The Neumann gap of a hexomino

A B · ·
C D E F

With ∂ψ/∂n = 0 on the boundary of these 6 unit squares, the continuum −∇² has λ₁ = 0. Bound λ₂. Where does the comparison with a graph lose?

Bounds are rounded outwards (lower ones down, upper ones up). Widths come from the printed bounds.

Let m be the mean of ψ on a square. Over adjacent pairs, Σ(m − m′)² ≤ ∫|∇ψ|², and the variance within the squares is at most ∫|∇ψ|²/π². Adding the variances between and within them gives 1/λ₂ ≤ 1/a + 1/π², where a is the gap of the squares' graph Laplacian.

Dropping AC leaves a tree. Join every pair of squares by its path. By Cauchy–Schwarz, 6/a is at most the largest total length of the paths through one link.

link | smaller side | sizes | each side's summed distances to it | total length
BD | AB | 2, 4 | 1, 4 | 2×4 + 4×1 + 2×4 = 20
DE | EF | 2, 4 | 1, 4 | 2×4 + 4×1 + 2×4 = 20
AB | A | 1, 5 | 0, 8 | 5 + 8 = 13
EF | F | 1, 5 | 0, 8 | 5 + 8 = 13
CD | C | 1, 5 | 0, 6 | 5 + 6 = 11

So a ≥ 3/10 and λ₂ ≥ 0.291. The full Laplacian has the diagonal (2, 2, 2, 3, 2, 1). With 0.438 taken off it, the pivots are 1.56, 0.922, 0.477, −4.54, 1.78, 0.00091. Only D's is negative, so a > 0.438 and λ₂ ≥ 0.419. From above, try a bilinear ψ with these corner values:

−11  −9  −8   ·   ·
−11  −8   0  16  22
−11  −7   4  16  22

Summed from A to F, ∫|∇ψ|² = (40 + 292 + 76 + 588 + 1216 + 216)/6 = 1214/3, ∫ψ² = (3442 + 1540 + 3118 + 564 + 3520 + 13104)/36 = 6322/9 and ∫ψ = 0. Without its mean, ψ gives λ₂ ≤ 0.577. On triangles of diameter h, Crouzeix–Raviart elements with Liu's correction, and conforming linear ones, give these lower and upper bounds:

h | edges | lower | upper | width/upper | time
1 | 42 | 0.472 | 0.574 | 18% | 7 ms
1/2 | 156 | 0.500 | 0.537 | 6.9% | 10 ms
1/4 | 600 | 0.510 | 0.525 | 2.9% | 30 ms
1/8 | 2352 | 0.5145 | 0.5198 | 1.0% | 0.1 s (also bounding λ₃ to λ₆)

Test each step on an accurate normalized trial state, of energy 0.5171 (uncertified). Its Σ(m − m′)² is 0.428, which is 83% of that energy. Its means carry 96.0% of the norm, and their Rayleigh quotient on the graph is 0.446, against a ≈ 0.438. The largest jumps in m are 0.46 at DE, 0.35 at EF, 0.23 at CD and 0.16 at BD.